Handy–Bessis bounds for the potential −r − 4r³ + 2r⁶ (three dimensions, ℓ = 0)

A particle in three dimensions has H = p² + V(r), with V = −r − 4r³ + 2r⁶ and ħ = 2m = 1. Its angular momentum is ℓ = 0. Bound the lowest level of this sector, E₀.

Bounds, including derived ones, are rounded outwards (lower ones down, upper ones up). Widths and widening factors come from the printed numbers.

The reduced radial function u obeys −u″ + Uu = Eu, with U = V, and vanishes at the origin like r. The lowest state has no node, so μₜ = ∫rᵗ Gu dr, with G = r, are the moments of a positive measure. For a test function Gh, (H − E)Gh = GR with
  R = −h″ − 2r⁻¹h′ + (2r⁶ − 4r³ − r − E)h.
At E = E₀, ∫GRu dr = 0. Taking h = rᵗ gives
  2μₜ₊₆ − 4μₜ₊₃ − μₜ₊₁ − Eμₜ − t(t + 1)μₜ₋₂ = 0
With μ₀ = 1, in terms of E, μ₁, μ₋₁, μ₂, μ₃, μ₄ and μ₅,
  μ₆ = 0.5E + 0.5μ₁ + 2μ₃
  μ₇ = 0.5Eμ₁ + μ₋₁ + 0.5μ₂ + 2μ₄
  μ₈ = 3 + 0.5Eμ₂ + 0.5μ₃ + 2μ₅
  μ₉ = E + 7μ₁ + 4μ₃ + 0.5Eμ₃ + 0.5μ₄

Their Hankel matrix must be positive, also when weighted by r⁻¹. For instance,
  μ₄μ₆ − μ₅² = 0.5Eμ₄ + 0.5μ₁μ₄ + 2μ₃μ₄ − μ₅² ≥ 0
  μ₅μ₇ − μ₆² = −0.25E² − 0.5Eμ₁ − 2Eμ₃ − 0.25μ₁² − 2μ₁μ₃ + 0.5Eμ₁μ₅ + 0.5μ₂μ₅ − 4μ₃² + 2μ₄μ₅ + μ₅μ₋₁ ≥ 0
Where that fails, some h has R > 0, which the integral above forbids at E₀. At E = −1.5,
  h = r² − 5r + 6.4
  h′ = 2r − 5
  h″ = 2
  R = 2r⁸ − 10r⁷ + 12.8r⁶ − 4r⁵ + 20r⁴ − 26.6r³ + 6.5r² − 13.9r + 3.6 + 10r⁻¹
R is positive for r > 0, with minimum 0.12 at r ≈ 1.07. As h > 0 too, the local energy E + R/h exceeds E, and E₀ > −1.5 (Barta).
At E = 4,
  h = r⁴ − 6.5r³ + 13r² − 5.7r − 4.1
  h′ = 4r³ − 19.5r² + 26r − 5.7
  h″ = 12r² − 39r + 26
  R = 2r¹⁰ − 13r⁹ + 26r⁸ − 15.4r⁷ + 17.8r⁶ − 53r⁵ + 25.3r⁴ + 29.4r³ − 66.3r² + 104.9r − 61.6 + 11.4r⁻¹
R is positive for r > 0, with minimum 0.26 at r ≈ 0.418. Here h changes sign at r ≈ 1.60. Kept only where h < 0, so that hR < 0, the test function is a trial state of energy below E, so E₀ < 4.
The table has the best bounds found as more moments are used, each with an exactly checked h. Diagonalization guides the search for E. The interval's width is relative to the first excitation energy in this sector, E₁ − E₀ ≈ 10.8.

moments up to | matrix size | E₀ | width | seconds
r⁶ | 4 | ≥ −3.1 | — | 0.06
r⁸ | 5 | ≥ −1.3 | — | 0.07
r¹⁰ | 6 | [0.8, 3.6] | 0.26 | 0.08
r¹² | 7 | [0.9, 1.81] | 0.084 | 0.09
r¹⁴ | 8 | [1.49, 1.79] | 0.028 | 0.1
r¹⁶ | 9 | [1.50, 1.577] | 0.0071 | 0.2
r²⁰ | 11 | [1.5559, 1.5606] | 4.4×10⁻⁴ | 0.2
r²⁴ | 13 | [1.55833, 1.55865] | 3.0×10⁻⁵ | 0.3
r²⁸ | 15 | [1.5584482, 1.558466] | 1.6×10⁻⁶ | 0.5
r³² | 17 | [1.5584517, 1.5584527] | 9.3×10⁻⁸ | 0.7

With moments up to r¹²: leaving out the matrix weighted by r⁻¹ widens the interval to [0.6, 8.5], by a factor of 8.7. Any positive factor may multiply both the measure and the test function, which changes the recursion. With moments up to r¹², and factors scaled to the diagonalized state's size:

factor | E₀ | width
exp(−0.7r) | [0.9, 1.88] | 0.091
exp(−2r) | [1.23, 2.7] | 0.14
exp(−4r) | [0.3, 2.5] | 0.20
exp(−0.4r²) | [1.23, 1.86] | 0.058
exp(−r²) | [1.43, 2.01] | 0.054
exp(−2r²) | [1.15, 1.76] | 0.056

With the factor exp(−r²),
  R = −h″ + (4r − 2r⁻¹)h′ + (2r⁶ − 4r³ − 4r² − r + 6 − E)h
  2μₜ₊₆ − 4μₜ₊₃ − 4μₜ₊₂ − μₜ₊₁ + [2(2t + 3) − E]μₜ − t(t + 1)μₜ₋₂ = 0
At E = 1.4,
  h = r⁶ − 4.7r⁵ + 8r⁴ − 6.9r³ + 3.83r² − 0.9r + 0.796
  h′ = 6r⁵ − 23.5r⁴ + 32r³ − 20.7r² + 7.66r − 0.9
  h″ = 30r⁴ − 94r³ + 96r² − 41.4r + 7.66
  R = 2r¹² − 9.4r¹¹ + 16r¹⁰ − 17.8r⁹ + 22.46r⁸ − 16r⁷ + 30.492r⁶ − 111.34r⁵ + 117.98r⁴ + 23.046r³ − 114.026r² + 74.264r − 19.3184 + 1.8r⁻¹
R is positive for r > 0, with minimum 0.012 at r ≈ 1.24. Also h > 0, so E₀ > 1.4.
At E = 1.64,
  h = r⁸ − 7.5r⁷ + 22r⁶ − 33r⁵ + 28.8r⁴ − 15.2r³ + 3.93r² − 0.88r − 1.09
  h′ = 8r⁷ − 52.5r⁶ + 132r⁵ − 165r⁴ + 115.2r³ − 45.6r² + 7.86r − 0.88
  h″ = 56r⁶ − 315r⁵ + 660r⁴ − 660r³ + 345.6r² − 91.2r + 7.86
  R = 2r¹⁴ − 15r¹³ + 44r¹² − 70r¹¹ + 83.6r¹⁰ − 89.4r⁹ + 95.72r⁸ − 249.66r⁷ + 528.34r⁶ − 367.6r⁵ − 334.632r⁴ + 745.278r³ − 522.1852r² + 176.1332r − 28.3324 + 1.76r⁻¹
R is positive for r > 0, with minimum 0.0095 at r ≈ 0.555. Here h changes sign at r ≈ 1.97, so E₀ < 1.64.

moments up to | E₀ with this factor | width | seconds
r⁶ | ≥ −2.0 | — | 0.06
r⁸ | [−0.1, 4.7] | 0.44 | 0.07
r¹⁰ | [0.3, 2.06] | 0.16 | 0.09
r¹² | [1.43, 2.01] | 0.054 | 0.1
r¹⁴ | [1.48, 1.62] | 0.013 | 0.1
r¹⁶ | [1.535, 1.573] | 0.0035 | 0.2
r²⁰ | [1.5567, 1.55884] | 2.0×10⁻⁴ | 0.3
r²⁴ | [1.558406, 1.55851] | 9.6×10⁻⁶ | 0.4
r²⁸ | [1.5584509, 1.5584562] | 4.9×10⁻⁷ | 0.6
r³² | [1.5584518, 1.5584521] | 2.8×10⁻⁸ | 0.7

E₀ is concave in the coefficient of r in V, with slope ⟨r⟩. The same method gives E₀ ≥ 1.296916 at −1.3 and E₀ ≥ 1.818465 at −0.7. The chords to E₀ ≤ 1.5584521 at −1 put ⟨r⟩ in [0.8667, 0.8718], and diagonalization gives 0.8692.

Let E* be the lowest level for ℓ = 1. With test functions r² exp(−r²) h,
  R = −h″ + (4r − 4r⁻¹)h′ + (2r⁶ − 4r³ − 4r² − r + 10 − E)h
  2μₜ₊₆ − 4μₜ₊₃ − 4μₜ₊₂ − μₜ₊₁ + [2(2t + 5) − E]μₜ − t(t + 3)μₜ₋₂ = 0
  μ₆ = −5 + 0.5E + 0.5μ₁ + 2μ₂ + 2μ₃
  μ₇ = −7μ₁ + 0.5Eμ₁ + 2μ₋₁ + 0.5μ₂ + 2μ₃ + 2μ₄
  μ₈ = 5 − 9μ₂ + 0.5Eμ₂ + 0.5μ₃ + 2μ₄ + 2μ₅
At E = 4.8,
  h = r⁶ − 4r⁵ + 5.2r⁴ − 3.2r³ + 1.7r² − 0.334r + 1.45
  h′ = 6r⁵ − 20r⁴ + 20.8r³ − 9.6r² + 3.4r − 0.334
  h″ = 30r⁴ − 80r³ + 62.4r² − 19.2r + 3.4
  R = 2r¹² − 8r¹¹ + 10.4r¹⁰ − 10.4r⁹ + 15.4r⁸ − 6.468r⁷ + 28.1r⁶ − 100r⁵ + 53.976r⁴ + 98.796r³ − 128.626r² + 53.0772r − 9.46 + 1.336r⁻¹
R is positive for r > 0, with minimum 0.0076 at r ≈ 1.21. Also h > 0, so E* > 4.8.
At E = 5.5,
  h = r⁶ − 8r⁵ + 24r⁴ − 33r³ + 23r² − 9.1r − 0.4
  h′ = 6r⁵ − 40r⁴ + 96r³ − 99r² + 46r − 9.1
  h″ = 30r⁴ − 160r³ + 288r² − 198r + 46
  R = 2r¹² − 16r¹¹ + 48r¹⁰ − 70r⁹ + 74r⁸ − 83.2r⁷ + 71.7r⁶ − 180r⁵ + 415.4r⁴ − 209.5r³ − 373.8r² + 517.05r − 231.8 + 36.4r⁻¹
R is positive for r > 0, with minimum 0.066 at r ≈ 0.909. Here h changes sign at r ≈ 1.79, so E* < 5.5.
Moments up to r³² put E* in [4.9738596, 4.9738599], and E* − E₀ in [3.4154075, 3.4154081].